Free energy of the repulsive lattice gas on the bow-tie lattice with two types of bond

The infinite bow-tie lattice has sites A and B in each cell (x,y). With a bare letter meaning cell 0, the bonds of type 1 are the translates of A–A(1,0), A–B and A–B(0,−1); those of type 2 are the translates of A–B(−1,0) and A–B(−1,−1). Each site holds n = 0 or 1 particles. The Boltzmann weight has a factor (1/6)^(nᵢnⱼ) for each bond of type 1, (3/5)^(nᵢnⱼ) for each bond of type 2 and (2/3)^nᵢ for each site. Z sums these weights on a box of N sites with free boundaries. Bound p = lim (ln Z)/N, which is −βf per site.

Bounds are rounded outwards (lower ones down, upper ones up). Gaps and percentages come from the printed numbers.

Give the states 0, 1 independent probabilities (8/9, 1/9) on A; (5/7, 2/7) on B. By Gibbs–Bogoliubov, p is at least any state's entropy plus its mean log weight, here 0.47355 + 0.03792 ln(1/6) + (2/63) ln(3/5) + (25/126) ln(2/3), so p ≥ 0.3089.

Order the sites by y, then x, then letter, and write the weight as a product of one factor W per site, which depends on that site and on a few earlier ones, its shield. Summing over the last site turns its W into a number R(shield), and so on backwards, so each site multiplies Z by between min R and max R. Moving a positive factor from some sites in one W to their translates in another leaves p unchanged, and can make R more even. Each site is numbered 0, and its shield 1, 2, … is the first k of its list, but always includes those before the semicolon, with which it interacts.
A: B(−1,0), A(−1,0), B(0,−1), B(−1,−1); B(1,−1), B(2,−1), B(3,−1), B(−2,0), B(4,−1), B(−3,0), B(5,−1)
B: A; B(−1,0), B(1,−1), B(0,−1), B(−2,0), B(2,−1), B(−3,0), B(3,−1), B(4,−1), B(−4,0), B(5,−1)

With nothing moved, only the sites that interact with site 0 matter.
A: W = (1/6)^(n₀n₂ + n₀n₃) · (3/5)^(n₀n₁ + n₀n₄) · (2/3)^n₀, so R(0000) = 1 + 2/3 = 5/3, R(0001) = R(1000) = 7/5, R(0010) = R(0100) = 10/9, R(0110) = 55/54, R(0111) = R(1110) = 91/90, R(1001) = 31/25, R(1011) = R(1101) = 26/25, R(1111) = 1 + 1/150 = 151/150, and otherwise R = 16/15.
B: W = (1/6)^(n₀n₁) · (2/3)^n₀, so R(0) = 1 + 2/3 = 5/3, R(1) = 1 + 1/9 = 10/9.
Hence 151/150 × 10/9 ≤ e^(2p) ≤ 5/3 × 5/3, and 0.056 ≤ p ≤ 0.511.

At k = 1, move factors from 2 of A to 0 of A; 3 of A to 0 of B; 4 of A to 0 of B; 1 of B to 0 of A and 2,4 of A to 0,3 of A.
A: W = (1/6)^(n₀n₂ + n₀n₃) · (3/5)^(n₀n₁ + n₀n₄) · (2/3)^n₀ · (11/13)^(n₀ − n₂) · (7/6)^n₃ · (15/14)^n₄ · (5/7)^n₀ · (16/15)^(n₀n₃ − n₂n₄), so R(0000) = 1 + 0.403 = 1.403, R(0001) = 1.330, R(0010) = 1.250, R(0011) = 1.304, R(0100) = 1.261, R(0101) = 1.235, R(0110) = 1.395, R(0111) = 1.395, R(1000) = 1.242, R(1001) = 1.227, R(1010) = 1.217, R(1011) = 1.282, R(1100) = 1.229, R(1101) = 1.187 + 0.029 = 1.216, R(1110) = 1.389, R(1111) = 1.391.
B: W = (1/6)^(n₀n₁) · (2/3)^n₀ · (6/7)^n₀ · (14/15)^n₀ · (7/5)^n₁, so R(0) = 1 + 8/15 = 23/15, R(1) = 7/5 + 28/225 = 343/225.
Hence, rounding outwards, 1.215 × 343/225 ≤ e^(2p) ≤ 1.403 × 23/15, and 0.308 ≤ p ≤ 0.384.

Next, arbitrary moved factors are optimized for each side separately, the lower one by a local search. The upper bound is then the Markov entropy decomposition, which replaces the entropy per site by that of a site given its shield. Gaps are relative to Δ = p + 0.3092, the gain over uniformly random states, which is 0.656 at the midpoint of the best bounds.
k | shield states | p ≥ | p ≤ | gap/Δ | time
1 | 18 | 0.334 | 0.366 | 4.9% | 0.2 s
2 | 20 | 0.337 | 0.366 | 4.4% | 0.2 s
3 | 24 | 0.341 | 0.363 | 3.4% | 0.2 s
4 | 32 | 0.343 | 0.360 | 2.6% | 0.2 s
5 | 64 | 0.3449 | 0.3485 | 0.55% | 0.3 s
7 | 256 | 0.34698 | 0.34740 | 0.064% | 0.4 s
9 | 1,024 | 0.347124 | 0.347177 | 0.0081% | 2 s
11 | 4,096 | 0.3471547 | 0.3471625 | 0.0012% | 48 s

Adding B(1,−1) for A and B(−2,0) for B at k = 5 divides the gap by 4.7, while adding B(−1,0) for B at k = 2 removes 9.4% of it. The Bethe approximation, 0.3494, lies 0.34% of Δ above the best upper bound. At k = 7, the upper bound is 0.511 with nothing moved, 0.3863 with one-site factors, 0.34863 with pairs, 0.34746 with triples and 0.34740 with four-site factors, as with all factors.

The local distribution that attains the k = 11 upper bound has, uncertified, ⟨nᵢnⱼ⟩ = 0.011 on type 1, ⟨nᵢnⱼ⟩ = 0.036 on type 2 and ⟨nᵢ⟩ = 0.220, against 0.025, 0.032 and 0.198 in the product state. With the weight (2/3)^(nᵢ) changed to w^(nᵢ), the bounds on p are these.
w | product state ≥ | k = 7 ≥ | k = 7 ≤
1/3 | 0.194 | 0.21737 | 0.21749
1/2 | 0.255 | 0.28781 | 0.28807
3/5 | 0.288 | 0.32439 | 0.32475
2/3 | 0.308 | 0.34698 | 0.34740
3/4 | 0.333 | 0.37352 | 0.37401
4/5 | 0.346 | 0.38865 | 0.38918
7/8 | 0.366 | 0.41034 | 0.41094